Ground-space overlaps and the gap of an AKLT chain with biaxial anisotropy

On an infinite chain with the Cartesian spin-1 states |x⟩, |y⟩, |z⟩, Ω has amplitudes ⋯A(s₁)A(s₂)⋯, where
A(x) = [[0,1], [1,0]]
A(y) = [[0,4], [−4,0]]
A(z) = [[6,0], [0,−6]]
In H = Σhᵢ, each h projects 2 adjacent sites on the kernel of their density matrix in Ω. Bound the bulk gap Δ.

All bounds are rounded outwards (lower ones down, upper ones up). Percentages come from the printed bounds.

The entries of A(s₁)A(s₂) give the 2-site states that occur in Ω:
(1,1): |xx⟩ − 4|xy⟩ + 4|yx⟩ − 16|yy⟩ + 36|zz⟩
(1,2): −6|xz⟩ − 24|yz⟩ + 6|zx⟩ + 24|zy⟩
(2,1): 6|xz⟩ − 24|yz⟩ − 6|zx⟩ + 24|zy⟩
(2,2): |xx⟩ + 4|xy⟩ − 4|yx⟩ − 16|yy⟩ + 36|zz⟩
They span 4 of 9 dimensions. Products of length 2 span all 2×2 matrices and 3 sites have exactly 4 zero-energy states. So on any longer stretch those differ only by their end indices, and Ω is the infinite chain's only one.

Lower bounds. Let εₘ be the least nonzero level of m consecutive terms with open ends. Terms more than 1 apart commute, so their products are ≥ 0, and ‖h‖ ≤ 1. Squaring the block and adding its translates, as Knabe did, then gives Δ ≥ (mεₘ − 1)/(m − 1), which no length below makes positive. A semidefinite program also finds a γ for which H² − γH splits into positive m-term pieces and positive distant products, so Δ ≥ γ.
m | largest matrix | εₘ ≥ | unknowns in the program | γ | seconds
2 | 7 | 1/2 | 6 | none | 0.01
3 | 21 | 0.2932 | 78 | 0.000482 | 0.04
4 | 61 | 0.1914 | 780 | 0.000644 | 0.4
5 | 183 | 0.1345 | 7260 | 0.000703 | 66
6 | 547 | 0.0996 | – | not run | 1

The transfer map E(X) = ΣA(s)XA(s)ᵀ is [[36,17], [17,36]] on X₁₁,X₂₂ and [[−36,−15], [−15,−36]] on X₁₂,X₂₁. From (x + 51)(x + 21)(x − 19)(x − 53) = 0 its top eigenvalue is λ = 53, with left eigenvector L = diag(1, 1) and right R = diag(1, 1). The next in modulus is −51, so the correlation length is 26.0.

Inner products of n-site ground states are entries of Eⁿ, here block by block:
E²: [[1585,1224], [1224,1585]]; [[1521,1080], [1080,1521]]
E³: [[77868,71009], [71009,77868]]; [[−70956,−61695], [−61695,−70956]]
They fix δ = ‖G_XY G_YZ − G_XYZ‖, where G projects on the zero-energy states of adjacent stretches X, Y, Z. Following Fannes, Nachtergaele and Werner, cover the chain by blocks XY of m terms, s = |X| = |Z| sites apart. Each is at least εₘ(1 − G), and those projectors add up to an operator with gap at least 1 − 2δ. Averaging over the s placements gives Δ ≥ (s/m)εₘ(1 − 2δ):
2+1+2 sites: δ ≤ 0.666, no bound
2+2+2 sites: δ ≤ 0.499, Δ ≥ (2/3)·0.2932·0.002 ≥ 0.000390
3+2+3 sites: δ ≤ 0.598, no bound
3+3+3 sites: δ ≤ 0.497, Δ ≥ (3/5)·0.1345·0.006 ≥ 0.000484
4+3+4 sites: δ ≤ 0.567, no bound
Nachtergaele's martingale method instead sorts an excitation by the leftmost site Z at which it leaves the ground space. If YZ has n sites and m terms, X is infinite and δ√n < 1, then Δ ≥ εₘ(1 − δ√n)²/m:
∞+2+1 sites: δ ≤ 0.556, δ√3 ≤ 0.964, Δ ≥ 1/2·0.036²/2 ≥ 0.000324
∞+3+1 sites: δ ≤ 0.472, δ√4 ≤ 0.944, Δ ≥ 0.2932·0.056²/3 ≥ 0.000306
∞+4+1 sites: δ ≤ 0.413, δ√5 ≤ 0.924, Δ ≥ 0.1914·0.076²/4 ≥ 0.000276
∞+5+1 sites: δ ≤ 0.37, δ√6 ≤ 0.907, Δ ≥ 0.1345·0.093²/5 ≥ 0.000232
∞+6+1 sites: δ ≤ 0.335, δ√7 ≤ 0.887, Δ ≥ 0.0996·0.113²/6 ≥ 0.000211

One site has density matrix [[1,0,0], [0,16,0], [0,0,36]]/53. A single mode Σₓe^(ikx)(Oₓ − ⟨O⟩)Ω is orthogonal to Ω, so Δ is at most its energy f/S, where f and S are the Fourier sums over all x of ⟨O₀†HOₓ⟩ and of the connected Cₓ = ⟨O₀†Oₓ⟩. Cₓ and S come from unrounded values. Leaving out each O that repeats a bound:
O | ⟨O⟩ | C₀, C₁, C₂ | f | k | S | Δ ≤
|x⟩⟨x| | 1/53 | 52/2809, 0, 0 | 0.019223 − 0.017800 cos k | 0 | 52/2809 | 0.0769
|x⟩⟨y| | 0 | 16/53, −16/2809, −0.00204 | 1341760/4362377 − (546624/4362377) cos k | 0 | 256/901 | 34/53
|x⟩⟨z| | 0 | 36/53, −36/2809, 0.00508 | 0.6920 + 0.2307 cos k | π | 153/212 | 0.640
|y⟩⟨y| | 16/53 | 592/2809, 0, 0 | 0.363 − 0.0585 cos k | 0 | 592/2809 | 1.45
|y⟩⟨z| | 0 | 36/53, −576/2809, 0.197 | 0.817 + 0.106 cos k | π | 612/53 | 0.0616
|z⟩⟨x| | 0 | 1/53, −36/2809, 0.00508 | 0.0103 − 0.00958 cos k | π | 13/212 | 0.325
|z⟩⟨y| | 0 | 16/53, −576/2809, 0.197 | 0.165 + 0.0176 cos k | π | 592/53 | 0.0132
|z⟩⟨z| | 36/53 | 612/2809, 0, 0 | 0.371 − 0.0652 cos k | 0 | 612/2809 | 1.41
Optimizing a plane wave of one tensor that replaces the A's on 1, 2, 3, 4, 5 sites (8, 24, 72, 216, 648 parameters, 2 s) gives Δ ≤ 0.000740, 0.000740, 0.000740, 0.000740, 0.000740 at k = π.

So 0.000703 ≤ Δ ≤ 0.000740, a width of 5.0% of the upper bound. Overlapping blocks reach 65% of the upper bound, and the martingale method 44%.